The order of the levels of the Cornell potential for bottomonium

In the continuum in three dimensions, H = −0.2∇² + V(r), in GeV and GeV⁻¹, for two quarks of mass 5, with V(r) = −0.25/r + 0.2r. A level's label starts with its number of radial nodes plus one. In what order do the lowest levels come, and how short a proof does each step have?

Bounds are rounded outwards (lower ones down, upper ones up), and each staircase's heights away from the curve that it bounds, sometimes with an extra margin. Gaps between levels come from the printed numbers.

At a fixed energy ε, w = √r times the radial function obeys w″ = Qw in the variable ln r, with Q = (ℓ + ½)² + 5r²(V − ε). By Sturm's theorem its zeros count the sector's levels below ε, and raising Q can only remove zeros. So a staircase above Q can prove that one level is below ε, and a staircase below Q that the next is above. The table lists consecutive levels from a validated integration, with the running number of states, not counting spin. It then gives the uncertified kinetic energy, the gap to the next level, between the middles of their intervals and relative to the lower one's kinetic energy, a separating ε, and the fewest steps found for the two staircases, with at most 60 each and round radii.

level | E between | states | ⟨T⟩ | gap | ε | steps
1s | 0.2249 and 0.2250 | 1 | 0.263 | 119% | 0.44 | 5 + 3
1p | 0.5367 and 0.5368 | 4 | 0.275 | 46% | 0.6 | 10 + 16
2s | 0.6624 and 0.6625 | 5 | 0.331 | 26% | 0.72 | 21 + 11
1d | 0.7495 and 0.7496 | 10 | 0.319 | 38% | 0.79 | 12 + 9
2p | 0.8704 and 0.8705 | 13 | 0.364 | 16% | 0.91 | 25 + 16
1f | 0.9287 and 0.9288 | 20 | 0.365 | 14% | 0.94 | 36 + 38
3s | 0.9813 and 0.9814 | 21 | 0.412 | 15% | 1.02 | 43 + 36
2d | 1.0413 and 1.0414 | 26 | 0.405 | 12% | 1.07 | 30 + 14
1g | 1.0893 and 1.0894 | 35 | 0.410 | – | – | –

Two of these pairs of staircases are written out below. On a step of height ±k², let a be k times its length in ln r. Then y = w′/w becomes k(y + k tanh a)/(k + y tanh a) for +k², and k(y − k tan a)/(k + y tan a) for −k². A finite first step starts w at y = k, and the last step adds a zero if it's entered with y < −k. A wall is an infinitely high step, which starts w at zero or ends the count. Each row gives the radius where a step ends, its height (proved in interval arithmetic), a, the new y and the zeros so far. The proof itself uses unrounded a and y.

For 1p < 0.6, Q = 2.25 − 1.25r − 3r² + r³, and a staircase above Q must give at least one zero:
r | height | a | y | zeros
0.61 | 2.26 | – | 1.503 | 0
0.9 | 0.6 | 0.3013 | 1.104 | 0
1.15 | −0.57 | 0.1851 | 0.7555 | 0
1.4 | −1.63 | 0.2511 | 0.3715 | 0
1.7 | −2.63 | 0.3149 | −0.1458 | 0
2.6 | −3.63 | 0.8095 | −2.333 | 0
3.1 | −0.66 | 0.1429 | −4.174 | 0
3.7 | 7.21 | 0.4751 | −9.554 | 0
5.1 | 50.5 | 2.280 | 8.195 | 1
∞ | wall | – | – | 1

For 2s > 0.6, Q = 0.25 − 1.25r − 3r² + r³, and a staircase below Q must give at most one zero:
r | height | a | y | zeros
0.062 | 0.16 | – | 0.4000 | 0
0.135 | 0.02 | 0.1100 | 0.3172 | 0
0.215 | −0.15 | 0.1802 | 0.2146 | 0
0.3 | −0.37 | 0.2026 | 0.08355 | 0
0.38 | −0.61 | 0.1846 | −0.06109 | 0
0.47 | −0.9 | 0.2017 | −0.2584 | 0
0.58 | −1.29 | 0.2388 | −0.5664 | 0
0.69 | −1.72 | 0.2278 | −0.9672 | 0
0.86 | −2.41 | 0.3419 | −1.953 | 0
1.1 | −3.43 | 0.4558 | −5.921 | 0
2.85 | −6.38 | 2.405 | −1.160 | 1
3.3 | −4.54 | 0.3124 | −2.243 | 1
3.8 | −0.61 | 0.1102 | −3.414 | 1
4.4 | 7.05 | 0.3893 | −4.643 | 1
7.4 | 21.85 | 2.430 | −1.839 | 1
∞ | 231.94 | – | k ≈ 15.23 | 1

For 1d < 0.79, Q = 6.25 − 1.25r − 3.95r² + r³, and a staircase above Q must give at least one zero:
r | height | a | y | zeros
0.95 | 6.26 | – | 2.502 | 0
1.3 | 2.36 | 0.4818 | 1.845 | 0
1.55 | 0.15 | 0.06812 | 1.413 | 0
1.8 | −1.45 | 0.1801 | 0.9838 | 0
2.05 | −2.96 | 0.2238 | 0.5241 | 0
2.3 | −4.29 | 0.2383 | 0.01969 | 0
3.2 | −5.35 | 0.7639 | −2.178 | 0
3.6 | −2.78 | 0.1964 | −3.391 | 0
4 | 2.06 | 0.1512 | −4.920 | 0
4.6 | 14.26 | 0.5278 | −8.365 | 0
5.7 | 55.99 | 1.604 | 47.16 | 1
∞ | wall | – | – | 1

For 2p > 0.79, Q = 2.25 − 1.25r − 3.95r² + r³, and a staircase below Q must give at most one zero:
r | height | a | y | zeros
0.49 | 0.8 | – | 0.8944 | 0
0.75 | −0.5 | 0.3010 | 0.4846 | 0
1 | −2 | 0.4068 | −0.1087 | 0
1.25 | −3.6 | 0.4234 | −0.9892 | 0
1.6 | −5.8 | 0.5945 | −3.624 | 0
3.7 | −10.3 | 2.691 | −1.338 | 1
4.3 | −5.8 | 0.3619 | −2.849 | 1
5 | 3.3 | 0.2740 | −4.068 | 1
∞ | 22.2 | – | k ≈ 4.712 | 1